The best order of 6 unequal ions in a linear harmonic trap

6 classical particles move on the x axis: 3 of kind A (charge q = 1, trap energy 1.5x²), 2 of kind B (charge q = 2, trap energy 2x²) and 1 of kind C (charge q = 4, trap energy x²). A pair at distance r adds qq′/r. Find the order in the ground state, and enclose its energy E₀.

Bounds, including the cost of other orders, are rounded outwards (lower ones down, upper ones up), and the closest rival's energy down and its slack up. Percentages come from the printed bounds.

Clusters first. Write each trap energy as kx²/2. The k total 19, so Lagrange's identity bounds the trap energy below by Σ_pairs kk′r²/38, and each pair can be minimized alone.
pair | number | energy | best r | minimum
AA | 3 | (9/38)r² + 1/r | 1.283 | 1.1693
AB | 6 | (6/19)r² + 2/r | 1.468 | 2.0429
AC | 3 | (3/19)r² + 4/r | 2.331 | 2.5739
BB | 1 | (8/19)r² + 4/r | 1.681 | 3.5693
BC | 2 | (4/19)r² + 8/r | 2.668 | 4.4971
So E₀ ≥ 36.05. The sum of a triple's three such pair energies has the minimum (certified as below) AAA 3.914 (×1), AAB 5.762 (×6), AAC 6.617 (×3), BAB 8.256 (×3), BAC 9.397 (×6), BBC 13.283 (×1). Each pair lies in 4 triples, and dividing the total by 4 gives E₀ ≥ 38.19. The 15 clusters of 4, divided by 6, give 39.95. The 6 clusters of 5, divided by 4, give 41.49.

In a fixed order each pair energy is convex in x′ − x, so it lies above its tangent at trial positions, a constant force qq′/r². The particles then decouple. With G the net force on one from the others, minimizing kx²/2 − Gx gives E ≥ E_trial − Σ (kx − G)²/(2k) for that whole order. Take BAAABC at −1.57, −0.8, −0.28, 0.23, 0.93, 2.55. For each later particle, a row gives the distance, the pair energy and the force on that particle.
B₁ | 0.77, 2.5974, 3.373 | 1.29, 1.5504, 1.202 | 1.8, 1.1111, 0.617 | 2.5, 1.6, 0.64 | 4.12, 1.9417, 0.471
A₂ | 0.52, 1.9231, 3.698 | 1.03, 0.9709, 0.943 | 1.73, 1.1561, 0.668 | 3.35, 1.194, 0.356
A₃ | 0.51, 1.9608, 3.845 | 1.21, 1.6529, 1.366 | 2.83, 1.4134, 0.499
A₄ | 0.7, 2.8571, 4.082 | 2.32, 1.7241, 0.743
B₅ | 1.62, 4.9383, 3.048
particle | G | kx | slack
B₁ | −6.303 | −6.28 | 6.6×10⁻⁵
A₂ | −2.292 | −2.4 | 0.0019
A₃ | −0.81 | −0.84 | 0.00015
A₄ | 0.58 | 0.69 | 0.0020
B₅ | 3.708 | 3.72 | 1.8×10⁻⁵
C₆ | 5.117 | 5.1 | 7.2×10⁻⁵
The rows' pair energies sum to 8.8006 + 5.2441 + 5.0271 + 4.5812 + 4.9383, and the trap adds 14.3191. The minimum for BAAABC is therefore in [42.9061, 42.9105].

trial for BAAABC | lower | upper | gap/E₀
equal spacing 0.8 from −1.8, matched to the equilibrium | −12 | 49 | 142%
equilibrium rounded to 0.1 | 42.78 | 42.94 | 0.37%
equilibrium rounded to 0.01 | 42.9061 | 42.9105 | 0.010%
equilibrium rounded to 0.001 | 42.909937 | 42.909975 | 8.9×10⁻⁵%
Measured from the final upper bound, the cluster bounds leave 16%, 11%, 6.9% and 3.3%.

The closest rival, BBAAAC, taken at −1.64, −0.7, −0.03, 0.48, 1.03, 2.46, has the unbalanced forces 0.06, −0.034, −0.063, −0.04, 0.098, −0.021, so it can't go below its energy less its slack, 43.0042 − 0.0033 = 43.0009. Certifying all 30 orders (up to reflection) at their equilibria, in interval arithmetic, took 0.05 s. The table has the lowest 14 and the highest two.
rank | order | spacings | E, at least
1 | BAAABC | 0.77, 0.52, 0.51, 0.70, 1.62 | 42.909969
2 | BBAAAC | 0.94, 0.67, 0.51, 0.55, 1.42 | 43.0038
3 | BAABAC | 0.77, 0.52, 0.65, 0.71, 1.44 | 43.225
4 | BABAAC | 0.78, 0.66, 0.66, 0.56, 1.43 | 43.251
5 | ABAABC | 0.73, 0.68, 0.51, 0.70, 1.62 | 43.795
6 | ABABAC | 0.73, 0.68, 0.66, 0.70, 1.44 | 44.13
7 | ABBAAC | 0.73, 0.84, 0.66, 0.56, 1.43 | 44.20
8 | AABABC | 0.59, 0.65, 0.66, 0.71, 1.63 | 44.27
9 | AAABBC | 0.59, 0.52, 0.64, 0.87, 1.63 | 44.46
10 | AABBAC | 0.59, 0.65, 0.82, 0.71, 1.44 | 44.65
11 | ACAABB | 0.83, 0.98, 0.52, 0.67, 0.92 | 49.73
12 | ACABAB | 0.83, 0.99, 0.67, 0.65, 0.77 | 50.07
13 | ACBAAB | 0.83, 1.17, 0.64, 0.51, 0.77 | 50.20
14 | BAAACB | 0.76, 0.51, 0.50, 0.91, 1.07 | 50.36
29 | ABACBA | 0.70, 0.67, 0.83, 1.00, 0.69 | 54.53
30 | AABCBA | 0.57, 0.63, 1.01, 0.99, 0.69 | 55.26
The first equilibrium's energy is at most 42.909970. So 42.909969 ≤ E₀ ≤ 42.909970, and the ground state is BAAABC. Any inequivalent order costs at least 0.093 more, about 0.22% of E₀.